11 repelling beads joined by 10 springs into a tree

Classical beads a to k move in three dimensions. Each of the springs ab, bc, bk, cd, cf, ch, cj, de, fg, hi has the energy r²/2, and each of the 55 pairs of beads adds 1/r², r being their distance. Springs can cross. Enclose the lowest energy E₀.

Bounds are rounded outwards (lower ones down, upper ones up), the best c down, and energies in other dimensions up. Unless stated otherwise, gaps come from the printed bounds.

For any w > 0, 1/r² ≥ m(w) − wr²/2 with m = √(2w), and equality at w = 2/r⁴. Giving each pair a weight w leaves Σ m(w) plus a quadratic form in the positions, with the matrix Ω = L − L(w), where L is the springs' graph Laplacian and L(w) that of the weights. So Ω ⪰ 0 proves E₀ ≥ Σ m(w).

Equal weights. The degrees are 1, 3, 5, 2, 1, 2, 1, 2, 1, 1, 1, and det(λ − L) = λ(λ − 1)(λ² − 3λ + 1)²(λ⁵ − 13λ⁴ + 56λ³ − 96λ² + 61λ − 11). Its lowest nonzero root, 0.29602, must cover the eigenvalue 11w of L(w), so w = 0.02691 (rounded down) and E₀ ≥ 12.75.

Paths. There are 10, 16, 20, 9 pairs at graph distances D = 1, 2, 3, 4. Try w = c/D⁴. By Cauchy–Schwarz a pair's r² is at most D times the sum of r² along a shortest path, so it loads each spring there by c/D³, shared equally among such paths. The loads, divided by c, are
bc: 1 + 6/8 + 11/27 + 6/64 = 2.2512
cd cf ch: 1 + 5/8 + 8/27 + 4/64 = 1.9838
cj: 1 + 4/8 + 5/27 = 1.6852
ab bk: 1 + 2/8 + 4/27 + 3/64 = 1.445
de fg hi: 1 + 1/8 + 4/27 + 4/64 = 1.3356
Loads up to 1 keep Ω ⪰ 0, so c ≈ 0.4442. The unrounded c gives m ≈ 0.94257, 0.23564, 0.10473, 0.05891 and E₀ ≥ 15.82. Testing Ω directly allows c = 0.5914, for 18.25.

Free weights. E is convex in the Gram matrix of the beads, so its minimum in 10 dimensions is easy to find, and its unrounded distances give the best w, here rounded down.
pairs | D | r | w | m | r in 3D
ab bk | 1 | 1.332 | 0.635 | 1.1269 | 1.33
bc | 1 | 1.621 | 0.289 | 0.7603 | 1.64
cd cf ch | 1 | 1.511 | 0.383 | 0.8752 | 1.52
cj | 1 | 1.400 | 0.52 | 1.0198 | 1.41
de fg hi | 1 | 1.284 | 0.736 | 1.2133 | 1.29
ac ck | 2 | 2.694 | 0.0379 | 0.2753 | 2.72
ak | 2 | 1.996 | 0.125 | 0.5000 | 1.96
bd bf bh | 2 | 2.549 | 0.0473 | 0.3076 | 2.35–2.77
bj | 2 | 2.363 | 0.0641 | 0.3581 | 2.12
ce cg ci | 2 | 2.794 | 0.0327 | 0.2557 | 2.80–2.81
df dh fh | 2 | 2.383 | 0.062 | 0.3521 | 2.19–2.56
dj fj hj | 2 | 2.238 | 0.0797 | 0.3992 | 1.99–2.92
ad af ah dk fk hk | 3 | 3.464 | 0.0138 | 0.1661 | 3.26–4.05
aj jk | 3 | 3.275 | 0.0173 | 0.1860 | 3.01
be bg bi | 3 | 3.667 | 0.011 | 0.1483 | 3.42–3.94
dg di ef eh fi gh | 3 | 3.485 | 0.0135 | 0.1643 | 3.23–3.69
ej gj ij | 3 | 3.329 | 0.0162 | 0.1800 | 3.02–4.21
ae ag ai ek gk ik | 4 | 4.443 | 0.00513 | 0.1013 | 4.14–5.25
eg ei gi | 4 | 4.404 | 0.00531 | 0.1031 | 4.06–4.69
Ω has the diagonal 0.128, 1.202, 2.868, 0.575, 0.156, 0.575, 0.156, 0.575, 0.156, 0.094, 0.128, and exact elimination finds only the positive pivots 0.128, 0.161, 0.603, 0.381, 0.003, 0.276, 0.001, 0.03, 0.0007, 0.0006. So E₀ ≥ 19.90. Weights of 14 digits (0.01 s) give 19.92, and with the best of 150 descents in 3D,
19.92 ≤ E₀ ≤ 20.13.

Relative to the upper bound, the gap is 37% with equal weights, 21% with paths, 9.3% with the best c and 1.0% with free weights. The relaxed optimum spans 5 dimensions (numerically), with Σx² = 18.6, 12.5, 12.5, 3.03, 1.99 along its principal axes. The trial has Σx² = 21.5, 16.2, 11.9. Of the gap, from unrounded values, 0.1% is the quadratic form Ω, and the tangents lose 99.9%, led by the rows of dj (39.9%), ej (13.6%) and ad (9.7%). The best energies found in 1D (34.08) and in 2D (20.80) obey the same bound.